The curvature of the energy in N for hard-core bosons on a graph of six sites and twelve bonds

The bonds ⟨ij⟩ are 1–2, 1–3, 1–4, 2–3, 2–4, 2–5, 2–6, 3–4, 3–5, 3–6, 4–5, 4–6. N bosons, at most one to a site, have H = Σ [V nᵢnⱼ − t(bᵢ†bⱼ + bⱼ†bᵢ)]. With E(N) the lowest eigenvalue, is G = E(N + 1) + E(N − 1) − 2E(N) positive?
  (a) N = 3; t = 3 on 2–3, 2–4, 3–4 and 1 elsewhere; V = −2
  (b) N = 3; t = 2 on 2–3, 2–4, 3–4 and 1 elsewhere; V = 2
  (c) N = 3; t = 2; V = 1

Bounds are rounded outwards (lower ones down, upper ones up). Percentages come from the rounded numbers as printed.

(a) Take N = 2. No off-diagonal element is positive, so by Perron–Frobenius some ground state is nonnegative and has every symmetry. Up to the site permutations (1 5 6), (1 5), (2 3) and (2 4), the amplitudes (with their weights) are ψ₁ on 110000 (9), ψ₂ on 100010 (3), ψ₃ on 011000 (3). The weight w counts the configurations that share an amplitude. H is symmetric for the squared norm Σ wψ², and ⟨H⟩ = Σ wψ(Hψ)/Σ wψ². On the amplitudes, H acts as
  (Hψ)₁ = −8ψ₁ − 2ψ₂ − 2ψ₃
  (Hψ)₂ = −6ψ₁
  (Hψ)₃ = −6ψ₁ − 8ψ₃
For any positive ψ, the lowest level is a weighted average of the entry-by-entry ratios Hψ/ψ, as the overlap of ψ with that nonnegative ground state shows. So the least ratio is a lower bound (Barta), while ⟨H⟩ is an upper bound. ψ = (2, 1, 3) gives Hψ = (−24, −12, −36), and the ratios are all equal, so E(2) = −12.

Take N = 3. The amplitudes (with their weights) are ψ₁ on 111000 (9), ψ₂ on 110010 (9), ψ₃ on 100011 (1), ψ₄ on 011100 (1). Now
  (Hψ)₁ = −12ψ₁ − 4ψ₂ − ψ₄
  (Hψ)₂ = −4ψ₁ − 10ψ₂ − ψ₃
  (Hψ)₃ = −9ψ₂
  (Hψ)₄ = −9ψ₁ − 6ψ₄
ψ = (40, 30, 17, 37) gives Hψ = (−637, −477, −270, −582), with ratios of about −15.925, −15.9, −15.88, −15.73. The least gives E(3) ≥ −15.925, and ⟨H⟩ = (−229320 − 128790 − 4590 − 21534)/(14400 + 8100 + 289 + 1369) ≤ −15.9050.

Take N = 4. The amplitudes (with their weights) are ψ₁ on 111100 (3), ψ₂ on 111010 (9), ψ₃ on 110011 (3). Now
  (Hψ)₁ = −12ψ₁ − 6ψ₂
  (Hψ)₂ = −2ψ₁ − 16ψ₂ − 2ψ₃
  (Hψ)₃ = −6ψ₂ − 12ψ₃
ψ = (14, 17, 14) gives Hψ = (−270, −328, −270), with ratios of about −19.29, −19.29, −19.29. The least gives E(4) ≥ −328/17 ≥ −19.2942, and ⟨H⟩ = (−11340 − 50184 − 11340)/(588 + 2601 + 588) ≤ −19.2915.

Hence G ≥ −19.2942 − 12 − 2·(−15.905) = 0.5158 and G ≤ −19.2915 − 12 − 2·(−15.925) = 0.5585, a range of 8.2% of the uncertified numerical value 0.519. So G > 0, and at any chemical potential μ strictly between −3.905 and −3.3892, E − μN is lower at N = 3 than at 2 or 4.

(b) Take N = 2. Up to the site permutations (1 5 6), (1 5), (2 3) and (2 4), the amplitudes (with their weights) are ψ₁ on 110000 (9), ψ₂ on 100010 (3), ψ₃ on 011000 (3). Now
  (Hψ)₁ = −2ψ₁ − 2ψ₂ − 2ψ₃
  (Hψ)₂ = −6ψ₁
  (Hψ)₃ = −6ψ₁ − 2ψ₃
ψ = (27, 25, 36) gives Hψ = (−176, −162, −234), with ratios of about −6.52, −6.48, −6.5. The least gives E(2) ≥ −176/27 ≥ −6.5186, and ⟨H⟩ = (−42768 − 12150 − 25272)/(6561 + 1875 + 3888) ≤ −6.5068.

Take N = 3. The amplitudes (with their weights) are ψ₁ on 111000 (9), ψ₂ on 110010 (9), ψ₃ on 100011 (1), ψ₄ on 011100 (1). Now
  (Hψ)₁ = 2ψ₁ − 4ψ₂ − ψ₄
  (Hψ)₂ = −4ψ₁ − ψ₃
  (Hψ)₃ = −9ψ₂
  (Hψ)₄ = −9ψ₁ + 6ψ₄
ψ = (9, 13, 25, 8) gives Hψ = (−42, −61, −117, −33), with ratios of about −4.67, −4.69, −4.68, −4.125. The least gives E(3) ≥ −61/13 ≥ −4.6924, and ⟨H⟩ = (−3402 − 7137 − 2925 − 264)/(729 + 1521 + 625 + 64) ≤ −4.6709.

Take N = 4. The amplitudes (with their weights) are ψ₁ on 111100 (3), ψ₂ on 111010 (9), ψ₃ on 110011 (3). Now
  (Hψ)₁ = 12ψ₁ − 6ψ₂
  (Hψ)₂ = −2ψ₁ + 6ψ₂ − 2ψ₃
  (Hψ)₃ = −6ψ₂ + 2ψ₃
ψ = (4, 8, 21) gives Hψ = (0, −2, −6), with ratios of about 0, −0.25, −0.29. The least gives E(4) ≥ −2/7 ≥ −0.2858, and ⟨H⟩ = (−144 − 378)/(48 + 576 + 1323) = −174/649 ≤ −0.2681.

Hence G ≥ −0.2858 − 6.5186 − 2·(−4.6709) = 2.5374 and G ≤ −0.2681 − 6.5068 − 2·(−4.6924) = 2.6099, a range of 2.8% of the numerical value 2.568. So G > 0, and at any chemical potential μ strictly between 1.8477 and 4.3851, E − μN is lower at N = 3 than at 2 or 4.

(c) Take N = 2. Up to the site permutations (1 5 6), (1 5), (2 3) and (2 4), the amplitudes (with their weights) are ψ₁ on 110000 (9), ψ₂ on 100010 (3), ψ₃ on 011000 (3). Now
  (Hψ)₁ = −3ψ₁ − 4ψ₂ − 4ψ₃
  (Hψ)₂ = −12ψ₁
  (Hψ)₃ = −12ψ₁ − 3ψ₃
ψ = (23, 23, 30) gives Hψ = (−281, −276, −366), with ratios of about −12.22, −12, −12.2. The least gives E(2) ≥ −281/23 ≥ −12.2174, and ⟨H⟩ = (−58167 − 19044 − 32940)/(4761 + 1587 + 2700) ≤ −12.1740.

Take N = 3. The amplitudes (with their weights) are ψ₁ on 111000 (9), ψ₂ on 110010 (9), ψ₃ on 100011 (1), ψ₄ on 011100 (1). Now
  (Hψ)₁ = −ψ₁ − 8ψ₂ − 2ψ₄
  (Hψ)₂ = −8ψ₁ − 2ψ₂ − 2ψ₃
  (Hψ)₃ = −18ψ₂
  (Hψ)₄ = −18ψ₁ + 3ψ₄
ψ = (21, 23, 34, 25) gives Hψ = (−255, −282, −414, −303), with ratios of about −12.14, −12.26, −12.18, −12.12. The least gives E(3) ≥ −282/23 ≥ −12.2609, and ⟨H⟩ = (−48195 − 58374 − 14076 − 7575)/(3969 + 4761 + 1156 + 625) ≤ −12.1986.

Take N = 4. The amplitudes (with their weights) are ψ₁ on 111100 (3), ψ₂ on 111010 (9), ψ₃ on 110011 (3). Now
  (Hψ)₁ = 6ψ₁ − 12ψ₂
  (Hψ)₂ = −4ψ₁ + ψ₂ − 4ψ₃
  (Hψ)₃ = −12ψ₂ − ψ₃
ψ = (14, 17, 27) gives Hψ = (−120, −147, −231), with ratios of about −8.57, −8.65, −8.56. The least gives E(4) ≥ −147/17 ≥ −8.6471, and ⟨H⟩ = (−5040 − 22491 − 18711)/(588 + 2601 + 2187) = −1101/128 ≤ −8.6015.

Hence G ≥ −8.6471 − 12.2174 − 2·(−12.1986) = 3.5327 and G ≤ −8.6015 − 12.174 − 2·(−12.2609) = 3.7463, a range of 5.9% of the numerical value 3.622. So G > 0, and at any chemical potential μ strictly between 0.0188 and 3.5515, E − μN is lower at N = 3 than at 2 or 4.